The vertical singlet–triplet gap of terephthalonitrile, by partitioning

Terephthalonitrile, C₈H₄N₂, has the SMILES N#Cc1ccc(C#N)cc1, whose order numbers its heavy atoms. It is held planar, with these (y, z) in Å and their images under y → −y and z → −z: N1 (0, 3.99), C2 (0, 2.83), C3 (0, 1.40), C4 (−1.22, 0.69). Hydrogens lie on the outer bisectors, with C–H = 1.09 Å. Ĥ is the Coulomb Hamiltonian of 8 of its 10 valence π electrons (58 electrons in all are frozen) in 9 orbitals: π₂² π₃² π₄² π₅² of Hartree–Fock (RHF) in 6-31G, and the 5 virtual π combinations closest to the STO-3G space. Its rounded integrals define a finite-basis problem, not the continuum one. Energies are in mEh, with totals counted from E(RHF) = −413.994 Eh. The Fock levels are π₂ −537 (22% each on C2 and C7), π₃ −482 (22% each on N1 and N8), π₄ −393, π₅ −371 (24% each on C3 and C6), π₆ 98 (21% each on C3 and C6), π₇ 185, π₈ 263 (18% each on C2 and C7), π₉ 364 (22% each on C2 and C7) and π₁₀ 447 (16% each on C3 and C6). Percentages are uncertified weights of orbitals on atoms and, below, of vectors in excitations i → a of the RHF determinant (only the largest are listed). The active orbitals are then relaxed to minimize the mean energy of the two states below (CASSCF), and keep their names.

Bound G = E(triplet) − E(singlet) between the lowest states of each spin in these orbitals (labels in D₂h), from growing sets of perturbatively selected configurations. Bounds are rounded outwards. Widths are taken from the printed bounds; other table entries, intermediate steps and diagnostics use unrounded values.

As an exception, the bounds on G come from the printed bounds on the two energies. The Ritz bound U is rounded up.

Each set starts from the heaviest configuration in its spin's lowest state, as found by an untimed diagonalization. The kept configurations give a Ritz bound U, with residual r. Replacing Ĥ's block among the others by anything smaller gives a lower bound, as a small Schur complement. Two choices are a flat floor q, and a scaled diagonal U + κ(D − U), with D each configuration's mean energy. The best q and κ are found from that whole block, and proved by Cholesky factorizations. For small r, the scaled bound is usually about U − e₂/κ, where e₂ = Σr²/(D − U) is the second-order correction.

The singlet (1402 ¹Ag states) starts from RHF's occupations. Its largest second-order terms are 11.9 (π₄ π₅ → π₆ π₇), 11.1 (π₄² → π₇²) and 6.39 (π₅² → π₆²). With a residual norm of 282.44 and q = 182, the flat bound is 91.83 − √(90.17² + 282.44²) ≈ −204.7.
kept | ms | U | ‖r‖ | q | flat bound | e₂ | κ | scaled bound | state that limits κ
1 | 680 | 1.7 | 282 | 182 | −204.7 | 91.8 | 0.28 | −180.2 | 26% π₅² → π₆²
6 | 660 | −27.8 | 253 | 254 | −178.0 | 58.7 | 0.37 | −150.0 | 13% π₂ π₅ → π₆²
25 | 650 | −62.2 | 200 | 290 | −177.4 | 31.2 | 0.45 | −136.8 | 12% π₂ π₅ → π₆²
91 | 630 | −92.3 | 98.6 | 360 | −119.9 | 5.49 | 0.50 | −105.0 | 4.5% π₃² π₄ → π₆ π₇ π₈
256 | 680 | −96.6 | 61.4 | 555 | −103.2 | 1.93 | 0.54 | −100.6 | 6.7% π₃² π₅ → π₆² π₈
631 | 1300 | −98.59 | 25.4 | 593 | −99.65 | 0.282 | 0.65 | −99.05 | 3.3% π₂² π₄² π₅ → π₆ π₇² π₈ π₉
With 256 kept, the scaled bound is 1.7 under the uncertified −98.901, and the flat one 4.3. Plain U − e₂ is no bound: with 1 kept it gives −90.1, above that −98.901.

The triplet (1910 ³B₁u states) starts from π₅ → π₆. Left outside is a state that is 85% π₄ → π₇, too low for a useful κ. With a residual norm of 278.65 and q = 92, the flat bound is 127.01 − √(35.01² + 278.65²) ≈ −153.9.
kept | ms | U | ‖r‖ | q | flat bound | e₂ | κ | scaled bound | state that limits κ
1 | 860 | 162.1 | 279 | 92 | −153.9 | – | – | – | 85% π₄ → π₇
7 | 1600 | 116.4 | 250 | 298 | −60.7 | 65.2 | 0.29 | −29.4 | 24% π₃ π₅ → π₆²
30 | 1600 | 98.6 | 232 | 359 | −56.8 | 51.4 | 0.36 | −21.0 | 15% π₃ π₄ → π₆ π₇
114 | 1500 | 59.1 | 151 | 531 | 1.5 | 17.6 | 0.46 | 14.1 | 9.2% π₃² → π₈ π₉
359 | 1600 | 42.2 | 88.5 | 719 | 28.6 | 4.51 | 0.56 | 33.1 | 3.9% π₃² π₄ π₅ → π₆ π₇ π₈ π₉
861 | 3000 | 38.0 | 44.0 | 878 | 35.3 | 0.981 | 0.63 | 36.2 | 4.8% π₂² π₅² → π₇² π₈ π₉
With 359 kept, the scaled bound is 3.7 under the uncertified 36.812, and the flat one 8.2. Plain U − e₂ is no bound: with 7 kept it gives 51.2, above that 36.812. Ignoring the signs outside the kept 359, as Gershgorin's discs do, would cut κ from 0.56 to −0.63.

Factorizations show that no other symmetry of either spin in this space falls below its bound. Row by row, with the better lower bound, G lies in [−155.6, 342.3], [−1.6, 266.4], [41.2, 235.4], [106.4, 164.1], [129.7, 142.8] and [134.79, 137.05]. The last is [3.667, 3.730] eV, with a width of 1.7% of the uncertified |G| = 135.7 mEh. In this space the singlet is lower, as row 3 is the first to show.